Cutting planes from counting electrons and coupling spins: four empty orbitals and four lone pairs of carbodiimide with its N1–C and C–N3 bonds stretched to 2.75 Å

Carbodiimide (CH₂N₂, SMILES N=C=N, with its heavy atoms numbered from the left), with its N1–C and C–N3 bonds stretched from 1.20 to 2.75 Å. We keep 8 electrons in 8 localized RHF/6-31G* orbitals, and freeze the other 14. Filled in the mean field: 1 = s(C), 2 = p(C), 3 = p(N1), 4 = p(N3). Empty: 5 = p′(C), 6 = pz(C), 7 = p′(N1), 8 = p′(N3).

H = Σ h_pq E_pq + ½ Σ (pq|rs)(E_pq E_rs − δ_qr E_ps), where E_pq = a_p†a_q + b_p†b_q, and a and b annihilate up and down electrons. Our bounds are for this finite model, defined by these rounded integrals, with h_pq = h_qp, (pq|rs) = (qp|rs) = (rs|pq) and all others zero. Repulsion integrals under 5 were replaced by their mean field. All energies are in millihartree.
h11 = −3014, h22 = −2625, h33 = −2048, h44 = −2048, h55 = −2700, h66 = −2668, h77 = −2102, h88 = −2102, h13 = 8, h14 = −8, h17 = 25, h18 = −25, h23 = 4, h24 = 4, h25 = 21, h27 = 56, h28 = 56, h35 = −26, h36 = −11, h45 = −26, h46 = 11, h57 = 27, h58 = 27, h67 = −3, h68 = 3, h78 = −13
(11|11) = 579, (11|22) = 543, (11|33) = 189, (11|44) = 189, (11|55) = 572, (11|66) = 572, (11|77) = 202, (11|88) = 202, (22|22) = 547, (22|33) = 192, (22|44) = 192, (22|55) = 518, (22|66) = 517, (22|77) = 206, (22|88) = 206, (33|33) = 665, (33|44) = 96, (33|55) = 197, (33|66) = 186, (33|77) = 621, (33|88) = 98, (44|44) = 665, (44|55) = 197, (44|66) = 186, (44|77) = 98, (44|88) = 621, (55|55) = 610, (55|66) = 547, (55|77) = 208, (55|88) = 208, (66|66) = 608, (66|77) = 197, (66|88) = 197, (77|77) = 718, (77|88) = 101, (88|88) = 718
(12|12) = 113, (15|15) = 118, (16|16) = 119, (25|25) = 29, (26|26) = 29, (27|27) = 12, (28|28) = 12, (37|37) = 34, (48|48) = 34, (56|56) = 31
(11|17) = −17, (11|18) = 17, (11|27) = −46, (11|28) = −46, (11|35) = 13, (11|36) = 7, (11|45) = 13, (11|46) = −7, (11|78) = 6, (22|17) = −15, (22|18) = 15, (22|27) = −46, (22|28) = −46, (22|35) = 11, (22|36) = 6, (22|45) = 11, (22|46) = −6, (22|78) = 6, (33|12) = 19, (33|15) = −26, (33|17) = 10, (33|25) = −5, (33|27) = 45, (33|28) = −11, (33|35) = −23, (33|36) = −13, (44|12) = −19, (44|15) = 26, (44|18) = −10, (44|25) = −5, (44|27) = −11, (44|28) = 45, (44|45) = −23, (44|46) = 13, (55|17) = −16, (55|18) = 16, (55|27) = −42, (55|28) = −42, (55|35) = 14, (55|36) = 6, (55|45) = 14, (55|46) = −6, (55|78) = 5, (66|17) = −17, (66|18) = 17, (66|27) = −44, (66|28) = −44, (66|35) = 12, (66|36) = 7, (66|45) = 12, (66|46) = −7, (66|78) = 5, (77|12) = 24, (77|15) = −26, (77|17) = 12, (77|25) = −6, (77|27) = 53, (77|28) = −13, (77|35) = −20, (77|36) = −12, (77|57) = 5, (88|12) = −24, (88|15) = 26, (88|18) = −12, (88|25) = −6, (88|27) = −13, (88|28) = 53, (88|45) = −20, (88|46) = 12, (88|58) = 5
(12|17) = −14, (12|18) = −14, (15|27) = −5, (15|28) = 5, (16|67) = −6, (16|68) = 6, (27|28) = 5

How far can a lower bound on the energy E of the lowest singlet be raised by linear inequalities that can be derived by hand, with no new matrix conditions? The variational 2-RDM (two-electron reduced density matrix) lower bound, or bootstrap, is a semidefinite program. Its unknowns are the one- and two-body moments (expectation values), and it minimizes ⟨H⟩ under conditions that the true state meets. The moments that it finds, the minimizer, need not be those of any state. They can be taken real, and averaged over spin rotations. We start with the sum rules ⟨N⟩ = 8, ⟨E_pq N⟩ = 8⟨E_pq⟩ and ⟨S²⟩ = 0, and with ⟨O†O⟩ ≥ 0 for every O that removes two electrons (the P condition), adds two (Q) or moves one (G). At each step we try several further conditions, and keep the cheapest that gains at least three quarters as much as the best.

For orbital 1, say, α1 = a1†a1, β1 = b1†b1, α1′ = 1 − α1, n1 = E11, m1 = 2 − n1, q1 = n1 − 1, S1 is its spin, and z1 and s1 project on zero and single occupation. A configuration lists the number of electrons in each orbital. The upper bound comes from a trial state, here the lowest singlet eigenvector, at −11918.676. Its main configurations, with their weights rounded down, are 21110111 87.0%, 20111111 3.1%, 22110110 2.7%, 22110101 2.7%, 01112111 1.8%, 21111110 0.44%. Numbers are computed in floating point unless they are called proved. Proved bounds are rounded outwards. Unproved energies and gains can be off by 1 in their last digit, as we round them so that they add up. Working uses the printed numbers, an expectation value given without working uses the unrounded moments, and a 0 may be a small number rounded.

Step 1. P, Q and G give −11966.235, which leaves a gap of 47.559. We show a few of the moments, rounded, in units of 10⁻³. We mostly pick ones that differ a lot from the trial state's, or that a test below depends on.
moment | meaning | trial state | minimizer
n5 | electrons in p′(C) | 88 | 647
z1 | s(C) empty | 21 | 89
S1·S2 | spin correlation of s(C) and p(C) | 1 | 38
S1·S6 | spin correlation of s(C) and pz(C) | 1 | 36
S1·S7 | spin correlation of s(C) and p′(N1) | −1 | −44
S5·S7 | spin correlation of p′(C) and p′(N1) | −7 | −223
E61² | a pair from s(C) to pz(C) | −1 | −191
Against the trial state, the minimizer changes the terms of H that move no electrons by +68.29. Among the others, it saves most on moving a pair from s(C) to pz(C) (−22.63), then an electron from p(C) to p′(N1) (−16.62), then an electron from p(C) to p′(N3) (−16.62).

To find the numbered tests, we scan thousands of simple inequalities at the minimizer, and pick a few that it breaks, favouring short ones with a large estimated gain.

(1) X = β1′ + β6 − α1′ takes integer values, so X(X − 1) ≥ 0.
⟨½X(X − 1)⟩ = ⟨α1′ − α1′β1′ − α1′β6 + β1′β6⟩ = 96 − 89 − 70 + 46 = −17, which is impossible. The trial state gives 1.4.

(2) The spin of s(C) can't pair fully with p(N1), p(N3), p′(N1) and p′(N3) at once. They have spin j ≤ 2, and its product with a spin ½ is at least −(j + 1)/2. So S1·(S3 + S4 + S7 + S8) ≥ −(3/2) s1.
⟨(3/2) s1 + S1·S3 + S1·S4 + S1·S7 + S1·S8⟩ = (3/2)(14) + (−13) + (−13) + (−44) + (−44) = −93, which is impossible. The trial state gives 0.9.

(3) The spin of p(C) can couple to s(C) only while that holds one electron, and S1·S2 is −¾ in a singlet and ¼ in a triplet. So S1·S2 ≤ ¼ s1.
⟨¼ s1 − S1·S2⟩ = ¼(14) − 38 = −34.5, which is impossible. The trial state gives 0.3.

A condition's cost is its number of Lagrange multipliers: one for an equation or inequality, and r(r + 1)/2 for each spin block with r rows, which makes 6304 for P, Q and G. Its gain is the rise in the bound when we add it and solve again.
condition | cost | gain
(1) alone | 1 | 2.466
(2) alone | 1 | 11.549
(3) alone | 1 | 4.954
(1) for every choice of orbitals | 56 | 3.050
(3) for every choice of orbitals | 56 | 11.721
We keep (2) alone, and the gap falls to 36.010.

Step 2.
moment | meaning | trial state | minimizer
n5 | electrons in p′(C) | 88 | 571
z1 | s(C) empty | 21 | 49
m1n5 | holes in s(C) times electrons in p′(C) | 85 | 173
S7·S8 | spin correlation of p′(N1) and p′(N3) | −205 | −7
E61² | a pair from s(C) to pz(C) | −1 | −137

(4) W = 2 S1·S7 + S1·S8 vanishes unless s(C) has an unpaired electron. If only orbital 7 has one too, W ≥ −3/2, and if only 8 has, W ≥ −¾. If both have, W is ¾ in the quartet and −¾ ± ½√3 in the doublets. So, rounding down, W ≥ −(13/8) s1.
⟨(13/8) s1 + 2 S1·S7 + S1·S8⟩ = (13/8)(8) + 2(−16) + (−16) = −35, which is impossible. The trial state gives 2.5.

(5) X = α5 + β5 − β1′ takes integer values, so X(X − 1) ≥ 0.
⟨½X(X − 1)⟩ = ⟨β1′ − β1′α5 − β1′β5 + α5β5⟩ = 53 − 44 − 43 + 14 = −20, which is impossible. The trial state gives 1.

(6) The spin of s(C) can't pair fully with p′(N1) and p′(N3) at once. They have spin j ≤ 1. So S1·(S7 + S8) ≥ −s1.
⟨s1 + S1·S7 + S1·S8⟩ = 8 + (−16) + (−16) = −24, which is impossible. The trial state gives 1.3.

condition | cost | gain
(4) alone | 1 | 0.319
(5) alone | 1 | 0.218
(6) alone | 1 | 0.390
(3) alone | 1 | 0.001
(5) for every choice of orbitals | 56 | 0.333
(3) for every choice of orbitals | 56 | 0.172
(6) for every choice of orbitals | 168 | 0.390
(4) for every choice of orbitals | 336 | 0.373
The last addition has cut the gain of (3) from 4.954 to 0.001. We keep (6) alone, and the gap falls to 35.620.

Step 3.
moment | meaning | trial state | minimizer
n5 | electrons in p′(C) | 88 | 564
m1q3 | holes in s(C) times excess electrons in p(N1) | 0 | −25
m1q8 | holes in s(C) times excess electrons in p′(N3) | −1 | 23
S7·S8 | spin correlation of p′(N1) and p′(N3) | −205 | 8
E61² | a pair from s(C) to pz(C) | −1 | −137

(7) X = α1′ + α3 + β3 − α8 − β8 takes integer values, so X(X − 1) ≥ 0.
⟨½X(X − 1)⟩ = ⟨α8 + β8 + α1′α3 + α1′β3 − α1′α8 − α1′β8 + α3β3 − α3α8 − β3α8 − α3β8 − β3β8 + α8β8⟩ = 485 + 485 + 20 + 19 − 33 − 30 + 19 − 164 − 333 − 333 − 164 + 13 = −16, which is impossible. The trial state gives 2.6.

(8) An orbital that is empty or doubly occupied acts as a spin ½ (Anderson's pseudospin), which adding a pair flips. W = ¼[(n1 − 1)(n3 − 1) + (E13² + E31²)] is a product of the pseudospins of s(C) and p(N1). It is ¼ or −¾ if neither is singly occupied, and otherwise 0. So W ≤ ¼(1 − s3).
⟨¼(1 − s3) − W⟩ = ⟨¼ − ¼ q3 − ¼ s3 + ¼ m1q3 − ½ E31²⟩ = 250 − ¼(16) − ¼(978) + ¼(−25) − ½(1) = −5.25, which is impossible. The trial state gives 0.3.

condition | cost | gain
(7) alone | 1 | 0.139
(8) alone | 1 | 0.113
(7) and (8) | 2 | 0.181
(8) for every choice of orbitals | 56 | 0.235
(5) for every choice of orbitals | 56 | 0.427
(7) for every choice of orbitals | 336 | 0.209
(4) for every choice of orbitals | 336 | 0.000
We keep (5) for every choice of orbitals, and the gap falls to 35.193.

One more scan finds no promising inequality that differs much from the earlier tests, so we stop.

Erdahl's T1 condition is ⟨O†O + OO†⟩ ≥ 0 for any sum O of products of three annihilators. The three-body terms cancel. T2 is like T1, but for products of a creator followed by two annihilators. T2′ extends T2 by letting each of its two squares add its own single annihilators, on any of the same orbitals, to O.
These three additions cost 58, and close 26% of the gap. Leaving out each addition in turn would lose 10.244, 0.484 and 0.427. For comparison, P, Q and G would leave 23.044 with all of T1 at a cost of 15792, or 7.882 with all of T2′ at a cost of 164856. On top of all of T2′, our inequalities would still gain 0.502, so it doesn't imply them all.

For the conditions that we kept, the Lagrange multipliers write H as a constant plus terms with nonnegative expectation values (a sum-of-squares certificate, too long to print). Rounding them and the trial state, checking in exact arithmetic and rounding the result outwards proves −11953.869 ≤ E ≤ −11918.675.
Evaluating the certificate in the trial state shows where the remaining gap is, rounded so as to add up: 5.810 in P, 4.151 in Q, 24.936 in G, 0.184 in (2), 0.044 in (6) and 0.068 in (5) for every choice of orbitals.